Density-matrix bounds for AsH₄⁺ as its As–H bonds stretch, (8e, 8o)

The model geometry is Td, with these bond lengths in Å: each As–H 1.49. From there As–H1, As–H2, As–H3 and As–H4 are set to r = 1.3, 1.49, 1.8, 2.2, 2.5, 3 and 3.7 Å, the pieces moving rigidly. At each point H is the Coulomb Hamiltonian of 8 electrons in the 8 natural orbitals of a ¹A₁ CASSCF/cc-pVDZ solution, with 14 inner orbitals (7 a₁, 1 a₂, 3 b₁, 3 b₂) kept full. This finite model is defined by its integrals in double precision, and its lower bounds say nothing about the continuum.

Orbitals at 1.49 Å (C2v labels; main atomic weights):
1 (a₁): σ(As–H); As 4s 62%, H 1s 36%
2 (a₁): σ(As–H); H 1s 49%, As 4p 48%
3 (b₁): σ(As–H1, As–H2); H1/H2 1s 49%, As 4p 48%
4 (b₂): σ(As–H3, As–H4); H3/H4 1s 49%, As 4p 48%
5 (a₁): σ*(As–H); H 1s 58%, As 4s 37%
6 (a₁): σ*(As–H); As 4p 49%, H 1s 48%
7 (b₁): σ*(As–H1, As–H2); As 4p 49%, H1/H2 1s 48%
8 (b₂): σ*(As–H3, As–H4); As 4p 49%, H3/H4 1s 48%

E(r) is H's lowest singlet eigenvalue, in millihartree (mEh) from −2236.202 hartree. The correlation energy will mean its depth below the restricted Hartree–Fock solution of H that is reached from Φ, the closed-shell determinant of these orbitals with most weight in that state. How do the lower bounds hold up along this path, and do MP2 or coupled cluster fall below them?

Energy bounds are rounded outwards (lower ones down, upper ones up), and MP2, CCSD and CCSD(T) energies towards E. The bounds' gaps, and the percentages that follow, come from the printed numbers.

⟨H⟩ is linear in the one- and two-electron density matrices (the moments), so its minimum under conditions that every state obeys is a lower bound, here certified in interval arithmetic. The minimizing moments are called the optimum. With annihilators a, occupations n = a†a and their total N, ⟨B†B⟩ ≥ 0 for any linear combination B of monomials aa (D), a†a† (Q) or a†a (G). For aaa (T1) or a†aa (T2), the three-electron terms cancel in ⟨B†B + BB†⟩ ≥ 0. The moments are spin-invariant, and obey the sum rules ⟨X(N − 8)⟩ = ⟨XS_z⟩ = 0 for X = 1 or a†a.

Full CI gives the trial state Ψ (¹A₁), which is numerically exact, so the gaps below are the lower bounds' own slack.
r | natural occupations | weight of Φ | correlation energy | E ≤
1.3 Å | 1.99 1.98 1.98 1.98 0.02 0.02 0.02 0.02 | 0.97 | 53.1 | 20.759
1.49 Å | 1.99 1.97 1.97 1.97 0.03 0.02 0.02 0.02 | 0.95 | 65.1 | −65.554
1.8 Å | 1.98 1.94 1.94 1.94 0.08 0.04 0.04 0.04 | 0.90 | 96.9 | 13.702
2.2 Å | 1.96 1.82 1.82 1.82 0.25 0.11 0.11 0.11 | 0.74 | 160 | 187.578
2.5 Å | 1.97 1.64 1.64 1.64 0.49 0.21 0.21 0.21 | 0.54 | 230 | 281.24
3 Å | 1.97 1.30 1.30 1.30 0.84 0.43 0.43 0.43 | 0.24 | 373 | 352.77
3.7 Å | 1.97 1.16 1.12 1.01 0.99 0.87 0.84 0.03 | 0.13 | 563 | 373.044

Lower bounds, with each gap as a share of the correlation energy:
r | DQ | DQG | DQG+T1 | DQG+T1+T2
1.3 Å | −68.9 (169%) | 4.68 (30%) | 17.89 (5.4%) | 20.650 (0.21%)
1.49 Å | −149.3 (129%) | −82.16 (26%) | −68.54 (4.6%) | −65.683 (0.20%)
1.8 Å | −140.0 (159%) | −6.16 (20%) | 9.18 (4.7%) | 13.367 (0.35%)
2.2 Å | −321 (318%) | 159.5 (18%) | 178.21 (5.9%) | 186.138 (0.90%)
2.5 Å | −470 (327%) | 249.3 (14%) | 267.67 (5.9%) | 278.52 (1.2%)
3 Å | −613 (259%) | 327.9 (6.7%) | 340.65 (3.2%) | 349.23 (0.95%)
3.7 Å | −749 (199%) | 366.55 (1.2%) | 372.023 (0.18%) | 372.923 (0.021%)
mean seconds | 0.09 | 0.2 | 0.3 | 2.1

Next is the DQG optimum, uncertified. An eigenvalue is the least value of a condition's mean square over B with coefficients of norm 1 (– if above −10⁻⁵). At 2.5 Å, 3 Å and 3.7 Å another singlet is so close that the optimum may resemble a mixture of states.
r | DQG gap | largest difference from Ψ's occupations | T1 eigenvalue | T2 eigenvalue | gap closed by T1
1.3 Å | 16.079 | 0.013 | −0.0093 | −0.016 | 82%
1.49 Å | 16.606 | 0.014 | −0.012 | −0.020 | 82%
1.8 Å | 19.862 | 0.023 | −0.017 | −0.029 | 77%
2.2 Å | 28.078 | 0.040 | −0.030 | −0.043 | 67%
2.5 Å | 31.94 | 0.050 | −0.062 | −0.088 | 58%
3 Å | 24.87 | 0.062 | −0.087 | −0.13 | 51%
3.7 Å | 6.494 | 0.042 | −0.15 | −0.25 | 84%

At 1.49 Å, Ψ has the leading weights |22220000⟩ 0.952, |22020020⟩ 0.0042, |22200002⟩ 0.0042 (digits are occupations of that point's natural orbitals, in order). The DQG optimum violates T1, for example on orbitals 1 [σ(As–H)], 7 [σ*(As–H1, As–H2)] and 8 [σ*(As–H3, As–H4)]. For B = a₈↓a₇↑a₁↑ (braces are anticommutators), {B†, B} = n₁↑n₇↑n₈↓ + (1−n₁↑)(1−n₇↑)(1−n₈↓) = 1 − n₁↑ − n₇↑ − n₈↓ + n₁↑n₇↑ + n₁↑n₈↓ + n₇↑n₈↓ has the mean 0.004 in Ψ, but −0.003 in that optimum. Alone, this inequality gives E ≥ −82.10, closing 0.4% of the gap.

That optimum also violates T2, for example on orbitals 1 [σ(As–H)], 3 [σ(As–H1, As–H2)] and 8 [σ*(As–H3, As–H4)]. For B = a†₃↓a₈↓a₁↑, {B†, B} = n₁↑(1−n₃↓)n₈↓ + (1−n₁↑)n₃↓(1−n₈↓) = n₃↓ − n₁↑n₃↓ + n₁↑n₈↓ − n₃↓n₈↓ has the mean 0.004 in Ψ, but −0.002 in that optimum. Alone, this inequality gives E ≥ −82.13, closing 0.2% of the gap.

At 2.5 Å, where the DQG gap is largest in mEh, Ψ has the leading weights |22220000⟩ 0.537, |21121010⟩ 0.051, |21211001⟩ 0.051. The DQG optimum violates T1, for example on orbitals 2 [σ(As–H)] and 5, 6 [σ*(As–H)]. Take B₁ = a₆↑a₅↓a₅↑ and B₂ = a₆↑a₂↓a₂↑.
rounded mean of | Ψ | DQG
{B₁†, B₁} = n₅↑n₅↓n₆↑ + (1−n₅↑)(1−n₅↓)(1−n₆↑) = 1 − n₅↑ − n₅↓ − n₆↑ + n₅↑n₅↓ + n₅↑n₆↑ + n₅↓n₆↑ | 0.620 | 0.628
{B₂†, B₂} = n₂↑n₂↓n₆↑ + (1−n₂↑)(1−n₂↓)(1−n₆↑) | 0.098 | 0.010
{B₁†, B₂} = [n₆↑ + (1−n₆↑)]a†₅↑a†₅↓a₂↓a₂↑ = a†₅↑a†₅↓a₂↓a₂↑ | −0.153 | −0.188
In the last column the cross term's size exceeds the Cauchy–Schwarz limit √(0.628×0.010) = 0.079. For B = B₁ + 3B₂, ⟨B†B + BB†⟩ = 0.628 + 9×0.010 − 6×0.188 = −0.410, against 0.584 in Ψ. Alone, this 2×2 block gives E ≥ 249.5, closing 0.6% of the gap.

That optimum also violates T2, for example on orbitals 1 [As 4s] and 5 [σ*(As–H)]. For B = a†₁↓a₅↑a₁↑, {B†, B} = n₁↑(1−n₁↓)n₅↑ + (1−n₁↑)n₁↓(1−n₅↑) = n₁↓ − n₁↑n₁↓ + n₁↑n₅↑ − n₁↓n₅↑ has the mean 0.005 in Ψ, but −0.010 in that optimum. Alone, this inequality gives E ≥ 249.5, closing 0.6% of the gap.

At 3.7 Å, Ψ has the leading weights |22220000⟩ 0.127, |22202000⟩ 0.121, |21120110⟩ 0.109. The DQG optimum violates T2, for example on orbitals 2 [σ(As–H3, As–H4)] and 6, 7 [σ*(As–H3, As–H4)]. Take B₁ = a†₇↓a₆↑a₂↓ and B₂ = a†₆↓a₇↑a₂↓.
rounded mean of | Ψ | DQG
{B₁†, B₁} = n₂↓n₆↑(1−n₇↓) + (1−n₂↓)(1−n₆↑)n₇↓ = n₇↓ + n₂↓n₆↑ − n₂↓n₇↓ − n₆↑n₇↓ | 0.389 | 0.260
{B₂†, B₂} = n₂↓(1−n₆↓)n₇↑ + (1−n₂↓)n₆↓(1−n₇↑) | 0.036 | −0.012
{B₁†, B₂} = −[n₂↓ + (1−n₂↓)]a†₆↑a†₆↓a₇↓a₇↑ = −a†₆↑a†₆↓a₇↓a₇↑ | −0.012 | −0.105
The last column's −0.012 for B₂ is already impossible, and the cross term makes it worse. For B = B₁ + 2B₂, ⟨B†B + BB†⟩ = 0.260 − 4×0.012 − 4×0.105 = −0.208, against 0.485 in Ψ. Alone, this 2×2 block, the better of two tried, gives E ≥ 366.58, closing 0.5% of the gap.

MP2, CCSD (iterated from the CISD amplitudes) and CCSD(T) are floating-point values for the same H, on the restricted Hartree–Fock solution that Φ relaxes to. A – means that the method was not run, the reference being too poor, or did not converge.
r | HOMO–LUMO gap (hartree) | MP2 | CCSD | CCSD(T)
1.3 Å | 1.11 | 37.2 | 21.07 | 20.852
1.49 Å | 0.94 | −42.9 | −65.08 | −65.392
1.8 Å | 0.62 | 51.5 | 15.27 | 14.36
2.2 Å | 0.39 | 257.5 | 196.0 | 191.6
2.5 Å | 0.29 | 386.7 | 305.2 | 292.4
3 Å | 0.19 | 518.6 | 419.4 | 376.4
3.7 Å | 0.07 | 450.1 | – | –
All the values shown lie above the upper bounds, and so above E.

One point's lower bound and another's upper bound enclose E(3.7 Å) − E(1.49 Å), which the trial energies put at 438.598.
conditions | at least | at most | width over that
DQG | 366.55 − (−65.554) = 432.104 | 373.044 − (−82.16) = 455.204 | 5.3%
DQG+T1 | 372.023 − (−65.554) = 437.577 | 373.044 − (−68.54) = 441.584 | 0.91%
DQG+T1+T2 | 372.923 − (−65.554) = 438.477 | 373.044 − (−65.683) = 438.727 | 0.057%
DQG proves that 1.49 Å is the lowest of these points in this orbital space, whereas DQ cannot rule out 1.3 Å, 1.8 Å, 2.2 Å, 2.5 Å, 3 Å or 3.7 Å.